Proving the ground-state spin of a triangular bipyramid as the repulsion varies

The five sites have one orbital each, and the nine bonds are 1–2–3–4, 1–3, 1–4, 1–5, 2–4, 2–5 and 3–5. The Hamiltonian is H = −t Σ hᵢⱼ + Σ εᵢnᵢ + U Σ nᵢ↑nᵢ↓, where hᵢⱼ = Σσ (c†ᵢσ cⱼσ + h.c.) hops along a bond. Here t = −1, so energies are in units of |t|. The site energy εᵢ is −3 on sites 4 and 5, and 0 elsewhere.

E(S) is the finite model's lowest energy with four electrons and total spin S. Which spin is lowest at each point of 2 ≤ U ≤ 12?

Lower bounds are rounded down (after a tiny safety margin that can shift even round values), intervals where the spin is proved are rounded inwards, and those that contain a crossing outwards. Percentages come from the printed intervals.

The one-electron levels are −4, −3, −1 (twice) and 3, so four free electrons close a shell below a gap of 2.000. Values on a grid prove nothing in between, but each E is a minimum of functions linear in U, and so is concave. It therefore lies above the chord through any two lower bounds, between their points, and below the straight line ⟨H(U)⟩ of any one trial state, whose slope is that state's number of doubly occupied sites. The lower bounds below come from verified Cholesky factorizations (the numbers of multiplets are 50 for S = 0, 45 for S = 1 and five for S = 2; 0.1 s in all), and the lines from the lowest state at each point, rounded upwards.

U | E(0) ≥ | line above E(0) | E(1) ≥ | line above E(1) | E(2) ≥ | line above E(2)
2 | −10.6771 | −13.8318 + 1.5775U | −10.4079 | −11.8578 + 0.725U | −9.0001 | −8.9999
2.4 | −10.1518 | −11.7922 + 0.6836U | −10.1257 | −11.7696 + 0.685U | −9.0001 | −8.9999
3 | −9.7563 | −11.6599 + 0.6346U | −9.7359 | −11.5712 + 0.6119U | −9.0001 | −8.9999
3.5 | −9.4496 | −11.5204 + 0.5917U | −9.4478 | −11.3327 + 0.5386U | −9.0001 | −8.9999
4 | −9.1648 | −11.3545 + 0.5475U | −9.1987 | −11.0269 + 0.4571U | −9.0001 | −8.9999
4.3 | −9.0046 | −11.2431 + 0.5206U | −9.1445 | −9.4423 + 0.0693U | −9.0001 | −8.9999
7.5 | −8.4629 | −8.7214 + 0.0345U | −8.9988 | −9.2239 + 0.0301U | −9.0001 | −8.9999
8 | −8.4463 | −8.7031 + 0.0322U | −8.9845 | −9.2013 + 0.0272U | −9.0001 | −8.9999
12 | −8.3460 | −8.5805 + 0.0196U | −8.9068 | −9.0743 + 0.014U | −9.0001 | −8.9999

The lines above E(0) from U = 2.4 and 3 meet at U ≈ 2.700, at a height of −9.9465. The nearest rival chord, under E(1), is at −9.9308 there and clears both ends too, so S = 0 on that whole interval. Between U = 3.5 and 4, the chord under E(1) minus the line −11.5204 + 0.5917U above E(0) goes from 0.00165 to −0.0451, which gives S = 0 from 3.5 up to 3.517. Between U = 4 and 3.5, the chord under E(0) minus the line −11.0269 + 0.4571U above E(1) goes from 0.0337 to −0.02255, which gives S = 1 from 4 down to 3.701. Between U = 7.5 and 4.3, the chord under E(1) minus the line −8.9999 above E(2) goes from 0.0011 to −0.1446, which gives S = 2 from 7.5 down to 7.476. The points were chosen one at a time, each near the middle of a long stretch that was still open. Using every interval's chords and the lines from its two ends, they decide this much:

point added | proved | share of the range left open
2 and 12 | S = 0 on (2, 2.18); S = 2 on (11.38, 12) | 92%
8 | S = 0 on (2, 2.2); S = 1 on (6.45, 7.39); S = 2 on (7.94, 12) | 48%
4 | S = 0 on (2, 2.27); S = 1 on (3.89, 4.12) and (4.48, 7.39); S = 2 on (7.72, 12) | 23%
3 | S = 0 on (2, 2.29) and (2.46, 3.2); S = 1 on (3.75, 4.12) and (4.48, 7.39); S = 2 on (7.72, 12) | 14%
3.5 | S = 0 on (2, 2.29) and (2.46, 3.51); S = 1 on (3.57, 4.12) and (4.48, 7.39); S = 2 on (7.72, 12) | 9.2%
4.3 | S = 0 on (2, 2.29) and (2.46, 3.51); S = 1 on (3.57, 7.39); S = 2 on (7.65, 12) | 4.9%
7.5 | S = 0 on (2, 2.29) and (2.46, 3.51); S = 1 on (3.57, 7.43); S = 2 on (7.48, 12) | 2.8%
2.4 | S = 0 on (2, 3.517); S = 1 on (3.565, 7.435); S = 2 on (7.476, 12) | 0.89%

The singlet and the triplet cross somewhere in 3.517 ≤ U ≤ 3.565. At U = 3.5 their lines' slopes are 0.5917 and 0.5386, so raising U favours the triplet. The triplet and the quintet cross somewhere in 7.435 ≤ U ≤ 7.476. At U = 7.5 their lines' slopes are 0.0301 and 0, so raising U favours the quintet.